Temple and Schur bounds for Cr₄ as a butterfly

All 4 sites are Cr³⁺ (s = 3/2). H = Σ J Sᵢ·Sⱼ over 5 bonds (model values, cm⁻¹):
J = 8 on 1–3, 2–3
J = 7 on 1–4
J = 6 on 1–2, 2–4
Bound E(S), the lowest energy of total spin S, and find the ground state's spin.

Bounds are rounded outwards (lower ones down, upper ones up), and the terms of Schur's sum are rounded up. Errors and differences come from the printed numbers.

With S(…) summing spins, H is H₀ = 7 S₁·S(3,4) + 6 S(1,3,4)·S₂ plus V = S₁·S₃ + 2 S₂·S₃. If S(3,4) and S(1,3,4) have spins a and b, H₀ has Kambe's levels ε = −3.5 a(a+1) + 0.5 b(b+1) + 3 S(S+1) − 24.375. Piece by piece,
  S₃·S(1,2) ≥ −(3/2)×(3 + 1) = −6
  S₂·S₃ ≥ −(3/2)×(3/2 + 1) = −3.75
Pairs in several pieces get their full J: 2×1 = 2 on 2–3. So V ≥ −6 − 3.75 = −9.75.

By Weyl, a sector's nth level is at least its nth ε − 9.75; ρ is this bound for n = 2. Its first Kambe state has ⟨H⟩ = η ≥ E, where each bond of V adds J × projection factors × the dot product of the groups it joins. V's squared elements w to other states follow from 6j symbols, and only nonzero ones are listed. Temple gives E ≥ η − Σw/(ρ − η) if η < ρ. The Schur complement gives E ≥ L if L < ρ and Σ w/(ε − 9.75 − L) ≤ η − L.

S = 0, 4 multiplets: (a, b) = (3, 3/2) at ε = −64.5, (2, 3/2) at −43.5, (1, 3/2) at −29.5, (0, 3/2) at −22.5.
  η = −64.5 + 1×(1/2)×(−6) + 2×(4/5)×(−15/4) = −73.5, and ρ = −53.25.
  To (2, 3/2) at −43.5: w = (1 − 2)²×63/80 = 0.7875
  Temple: E ≥ −73.5 − 0.7875/20.25 ≥ −73.5389.
  Schur: L = −73.5389 works, as 0.7875/20.2889 ≤ 0.03882 ≤ 0.0389.

S = 1, 9 multiplets: (a, b) = (3, 3/2) at ε = −58.5, (3, 5/2) at −56, (2, 1/2) at −39, (2, 3/2) at −37.5, …
  η = −58.5 + 1×(1/2)×(−6) + 2×(4/5)×(−11/4) = −65.9, and ρ = −65.75.
  To (3, 5/2) at −56: w = 2²×9/25 = 1.44
  To (2, 1/2) at −39: w = 2²×7/8 = 3.5
  To (2, 3/2) at −37.5: w = (15×1 − 11×2)²×7/2000 = 0.1715
  To (2, 5/2) at −35: w = 2²×9/1000 = 0.036
  Temple: E ≥ −65.9 − 5.1475/0.15 ≥ −100.2167, worse than Weyl's −68.25.
  Schur: L = −67.1381 works, as 1.44/1.3881 + 3.5/18.3881 + 0.1715/19.8881 + 0.036/22.3881 ≤ 1.03739 + 0.19035 + 0.00863 + 0.00161 = 1.23798 ≤ 1.2381.

Diagonalization certifies −73.530914 ≤ E(0) ≤ −73.530913. Errors from that upper end, relative to η − E ≈ −73.5 + 73.530913 = 0.030913, with Schur and Ritz keeping the lowest Kambe states exactly:
  Weyl: ≥ −74.25 (2326%)
  Temple: ≥ −73.5389 (26%)
  1 state: ≥ −73.5389 (26%), ≤ −73.5 (100%)
  2 states: ≥ −73.530930 (0.055%), ≤ −73.530845 (0.22%)
  3 states: ≥ −73.530914 (<0.01%), ≤ −73.530913 (<0.01%)
Second-order perturbation theory, −73.5 − 0.7875/21 ≈ −73.5375, is too low by 21% of η − E.

For other spins Weyl gives E(2) ≥ −56.25 from (3, 3/2), E(3) ≥ −38.25 from (3, 3/2), E(4) ≥ −11.75 from (3, 5/2), and no less for the rest. So S = 0 is lowest, by between −67.1381 + 73.530913 = 6.392813 and −65.9 + 73.530914 = 7.630914 cm⁻¹.